Choosing moments to bound the energy of a C₁₂H₁₀ cation with two pentagons in the Hubbard model

The neutral parent is C₁₂H₁₀, with the SMILES [CH2]C([CH2])=CC1=CC2=CC=CC2=C1. Its 12 carbons, numbered in that order, have one π orbital each, and the 13 bonds are 1–2–3, 4–5–…–12, 2–4, 5–12 and 7–11. The Hamiltonian is H = −t Σ hᵢⱼ + U Σ nᵢ↑nᵢ↓, where hᵢⱼ = Σσ (c†ᵢσ cⱼσ + h.c.) hops along a bond. Here t = 1 and U = 3, so energies are in units of t.

E₀ is the lowest energy of this finite lattice model with 11 π electrons. Which of nine families of constraints raise a lower bound on it most?

Bounds are rounded outwards (lower ones down, upper ones up). Unless stated otherwise, gaps and percentages come from the printed numbers.

The Hückel levels are −2.401, −1.886, −1.414, −1, −0.673, 0 (twice), 0.186, 1.414, 1.694, 2 and 2.079, so 11 free electrons leave an open shell, with one in the two orbitals at 0, at a total of −14.75. With the interaction, the best determinant found gives E₀ ≤ −8.022, and a Lanczos vector of spin 1/2 over 731,808 determinants gives E₀ ≤ −9.252. Their difference, 1.230, serves as the correlation energy.

A ground state chosen with total Sᶻ = ½ makes the matrix ⟨A†B⟩ positive semidefinite for A, B in any list of operators, and has ⟨A†(Σnᵢ − 11)⟩ = ⟨A†(Sᶻ − ½)⟩ = 0, so the least ⟨H⟩ under these conditions is a lower bound. The first list has 1, cᵢσ, nᵢ, nᵢ↑nᵢ↓, cᵢ↑cᵢ↓, the spins Sᵢ and their adjoints. Averaging over the four permutations of the atoms that preserve H leaves 467 unknown moments, and the bound is −14.713. No state has the optimal moments found. They make atom 2 empty, single and double with probabilities p₀ = 0.000, p₁ = 1.000 and p₂ = 0.000, for which Cauchy–Schwarz limits √(⟨h₁₂⟩² + ⟨h₂₃⟩² + ⟨h₂₄⟩²) to √(8p₁)(√p₀ + √p₂) = 0.00, yet they have √(1.262² + 1.262² + 0.881²) = 1.99.

At atom 2 the equations of motion are
  [c₂↑, H] = −c₁↑ − c₃↑ − c₄↑ + 3n₂↓c₂↑,
  [n₂↓c₂↑, H] = 3n₂↓c₂↑ − (n₂↓c₁↑ − S⁻₂c₁↓ + c†₁↓c₂↑c₂↓) − (n₂↓c₃↑ − S⁻₂c₃↓ + c†₃↓c₂↑c₂↓) − (n₂↓c₄↑ − S⁻₂c₄↓ + c†₄↓c₂↑c₂↓).
They suggest some of these nine candidates, each taken together with adjoints, spin-rotated images and i ↔ j:
- Hubbard operators: nᵢ↓cᵢ↑ on the 12 atoms
- bond hops: c†ᵢσ cⱼσ′ on the 13 bonds
- spin-dressed electrons: Sᶻᵢcⱼ↑ + S⁻ᵢcⱼ↓ on the 13 bonds
- pair-dressed holes: c†ⱼ↓cᵢ↑cᵢ↓ on the 13 bonds
- exchange operators: Sᵢ·Sⱼ on the 13 bonds
- assisted hops: Σσ (nᵢ,−σ − ½)c†ᵢσ cⱼσ on the 13 bonds
- distant spin dressings: Sᶻᵢcₖ↑ + S⁻ᵢcₖ↓ on the 18 pairs i, k two bonds apart
- distant pair dressings: c†ₖ↓cᵢ↑cᵢ↓ on the 18 pairs i, k two bonds apart
- three-site density matrices: ρ ⪰ 0 on the 18 connected triples

Each round tries every candidate left. The table gives the share of the remaining gap that it closes, and the best is kept. A row ends when its family is kept. We stop after three rounds. Figures for sets whose bounds aren't printed use unrounded values.

candidate | round 1 | round 2 | round 3
Hubbard operators | 78%
bond hops | 64% | 4% | 4%
spin-dressed electrons | 0% | 51%
pair-dressed holes | 40% | 3% | 5%
exchange operators | 0% | 0% | <0.1%
assisted hops | 36% | 0.2% | 1%
distant spin dressings | 0% | 39% | 40%
distant pair dressings | 1% | 5% | 6%
three-site density matrices | 63% | 28% | 23%

round | added | moments | largest block | seconds for the kept set | E₀ ≥ | gap/correlation energy
1 | Hubbard operators | 669 | 23 | 0.9 | −10.433 | 96%
2 | spin-dressed electrons | 1446 | 31 | 5.3 | −9.836 | 47%
3 | distant spin dressings | 3323 | 50 | 36 | −9.604 | 29%

The spin-dressed electrons work together with the Hubbard operators: they raise the bound by under 0.001 in round 1, but by 0.597 in round 2. Once the Hubbard operators are in, the gain from bond hops falls from 3.518 to 0.042. Leaving one family out of the final set multiplies its gap by 16 (Hubbard operators), 2.0 (spin-dressed electrons) and 1.66 (distant spin dressings).

Here are some uncertified moments of the optima found, beside the symmetry-averaged trial state's. Spin correlations are left out where the energy needn't fix them yet.

moment | round 1 | round 2 | round 3 | trial state
⟨n₁⟩ | 0.947 | 0.939 | 0.941 | 0.980
⟨n₂⟩ | 0.896 | 0.918 | 0.932 | 0.977
⟨n₄⟩ | 0.899 | 0.895 | 0.893 | 0.905
⟨n₅⟩ | 0.904 | 0.914 | 0.922 | 0.944
⟨n₆⟩ | 0.911 | 0.893 | 0.888 | 0.844
⟨n₇⟩ | 0.926 | 0.932 | 0.932 | 0.938
⟨n₈⟩ | 0.910 | 0.907 | 0.902 | 0.856
⟨n₁↑n₁↓⟩ | 0.036 | 0.049 | 0.052 | 0.068
⟨n₂↑n₂↓⟩ | 0.119 | 0.118 | 0.124 | 0.145
⟨n₄↑n₄↓⟩ | 0.055 | 0.078 | 0.084 | 0.098
⟨n₅↑n₅↓⟩ | 0.103 | 0.114 | 0.120 | 0.141
⟨n₆↑n₆↓⟩ | 0.060 | 0.076 | 0.079 | 0.082
⟨n₇↑n₇↓⟩ | 0.098 | 0.115 | 0.120 | 0.140
⟨n₈↑n₈↓⟩ | 0.067 | 0.083 | 0.084 | 0.087
⟨h₁₂⟩ | 1.108 | 1.060 | 1.039 | 1.069
⟨h₂₄⟩ | 0.915 | 0.909 | 0.902 | 0.816
⟨h₄₅⟩ | 1.060 | 1.119 | 1.147 | 1.211
⟨h₅₆⟩ | 0.934 | 0.893 | 0.868 | 0.845
⟨h₆₇⟩ | 1.052 | 1.111 | 1.115 | 1.166
⟨h₇₈⟩ | 0.975 | 0.970 | 0.952 | 0.914
⟨h₇,₁₁⟩ | 0.759 | 0.708 | 0.720 | 0.747
⟨S₁·S₂⟩ | – | −0.280 | −0.252 | −0.285
⟨S₂·S₄⟩ | – | −0.206 | −0.160 | −0.135
⟨S₄·S₅⟩ | – | −0.287 | −0.265 | −0.293
⟨S₅·S₆⟩ | – | −0.199 | −0.153 | −0.124
⟨S₆·S₇⟩ | – | −0.295 | −0.261 | −0.249
⟨S₇·S₈⟩ | – | −0.236 | −0.195 | −0.138

With the multipliers checked in interval arithmetic, the families kept give −9.604 ≤ E₀ ≤ −9.252. For other values of U, here is the bracket with the first list and Hubbard operators, and the share of it that one more family closes. Families that would need 1800 moments or more in the original model are left out.

U | 1 | 2 | 4 | 8 | 16
E₀ ≤ | −12.506 | −10.687 | −8.142 | −5.689 | −4.085
E₀ ≥ | −12.768 | −11.434 | −9.647 | −7.701 | −6.128
bond hops | 0.5% | 3% | 3% | 2% | 1%
spin-dressed electrons | 49% | 52% | 49% | 47% | 46%
pair-dressed holes | 9% | 5% | 2% | 2% | 1%
exchange operators | 0% | 0% | 0% | 0% | 0%
assisted hops | 0% | 0% | 1% | 9% | 38%
distant pair dressings | 15% | 8% | 4% | 2% | 1%